A spin glass with local fields on the three-leg ladder, repeating every 24 sites

The infinite three-leg ladder consists of the integer points (x, y) with y = 0, 2 (type A) or 1 (type B), with metric R² = x² + y². Spins σ = ±1 have H = −Σ J σσ′ − Σ η σ, with bonds on the pairs at R² = 1. The couplings have period (8,0). A cell's sites are a (0,0), b (1,0), c (2,0), d (3,0), e (4,0), f (5,0), g (6,0), h (7,0), i (0,1), j (1,1), k (2,1), l (3,1), m (4,1), n (5,1), o (6,1), p (7,1), q (0,2), r (1,2), s (2,2), t (3,2), u (4,2), v (5,2), w (6,2), x (7,2). Two letters name a bond, which may cross into the next cell. Unless listed, J = 1 and η = 0.

Sample 1: J = −1 on hp, ip, mn, qr, uv; η = −1 on k; η = 1 on v; η = −2 on r; η = 2 on h, i, p, u.
Sample 2: J = −1 on ab, ai, bj, cd, dl, jk, ow, px, qr, wx; η = −1 on g, o; η = 1 on a, j, k, v; η = −2 on u.
Sample 3: J = −1 on ah, ai, bc, ef, fg, ip, mu, st, tu, uv; η = −1 on o, u; η = 1 on d, g, j; η = −2 on r, w; η = 2 on c, e, t.
Sample 4: J = −1 on ai, mu, ow; η = −1 on p; η = 1 on x; η = −2 on c, s; η = 2 on m, o, t, w.

Bound each sample's ground-state energy per cell, E₀, over all configurations of the infinite lattice.

Per cell, E = −S + 2W, where S is the sum of the strengths |J| and |η|, and W is that sum over the broken (positive) terms. A loop with a negative product of J, or a path [a…b] with a negative product of J and its two end fields, must break one of these terms. If such loops and paths are weighted so that those through each term add to at most its strength, their total weight is at most W. Those tried here repeat no letter, paths have at most 6 terms, and loops must close in the infinite lattice.

Sample 1 has S = 52. Its shortest candidates have 3 terms ([hp], [ip], [uv]), and the best weights give W ≥ 3. Breaking hp, ip, uv in every cell would pay for these, but gives efnm no break. Allowing up to 4, 5, 6 terms (9, 17, 55 candidates) gives 5, 6, 7.
The certificate puts weight 1 on [hp], [ip], [uv], efnm, ijrq, [rstu], [iabck]. So E₀ ≥ −52 + 2·7 = −38.
Setting σ = −1 only on r breaks hp, ip, jr, mn, rs, uv, k (a single letter is a field), so W = 7 and E₀ = −38. The shortest loops and paths proved 43% of W. A ground state can break terms with spare strength only at zero density, and here these are ah, bj, cd, de, dl, fg, gh, go, jk, kl, ks, lm, lt, mu, no, nv, op, ow, px, qx, vw, wx, h, r.

Sample 2 has S = 48. Its shortest candidates have 3 terms ([jk], [uv]), and the best weights give W ≥ 2. Breaking jk, uv in every cell would pay for these, but gives abji no break. Allowing up to 4, 5 terms (13, 26 candidates) gives 7, 8.
The certificate puts weight 1 on [uv], abji, deml, ipxq, jksr, nowv, [ahg], [kltu]. So E₀ ≥ −48 + 2·8 = −32.
Setting σ = +1 only on a, d, j, r, v, w breaks ah, de, ij, nv, px, rs, uv, k, so W = 8 and E₀ = −32. The shortest loops and paths proved 25% of W. Strength is spare on bc, cd, ck, ef, fg, fn, go, hp, mn, mu, op, qr, st, wx, j, o.

Sample 3 has S = 55. Its shortest candidates have 3 terms ([go], [jr]), and the best weights give W ≥ 2. Breaking go, jr in every cell would pay for these, but gives abji no break. Allowing up to 4, 5 terms (12, 27 candidates) gives 7, 8.
The certificate puts weight 1 on klts, [uvw]; 1/2 on [jr], abji, ahpi, bckj, efnm, fgon, ipxq, [gow], [ckjr], [emno], [ghpo], [jiqr]. So E₀ ≥ −55 + 2·8 = −39.
Setting σ = +1 only on c, d, e, g, h, i, j, k, l, m, t breaks bj, go, hp, iq, jr, ks, mn, uv, so W = 8 and E₀ = −39. The shortest loops and paths proved 25% of W.

Sample 4 has S = 54. Its shortest candidates have 3 terms ([op], [ow], [px], [st]), and the best weights give W ≥ 3. Breaking ow, st, p in every cell would pay for these, but gives abji no break. Allowing up to 4, 5 terms (13, 29 candidates) gives 5, 8.
The certificate puts weight 1 on [ow], [op], [st], abji, mnvu, [cdlt], [cklm], [srqx]. So E₀ ≥ −54 + 2·8 = −38.
Setting σ = +1 on the whole cell breaks ai, mu, ow, c, p, s, so W = 8 and E₀ = −38. The shortest loops and paths proved 38% of W. Strength is spare on ah, bc, de, ef, em, fg, fn, gh, go, hp, ip, iq, jk, jr, ks, no, px, tu, vw, wx, m, w.

All this took 0.3 s, with the cell's loops and paths already listed.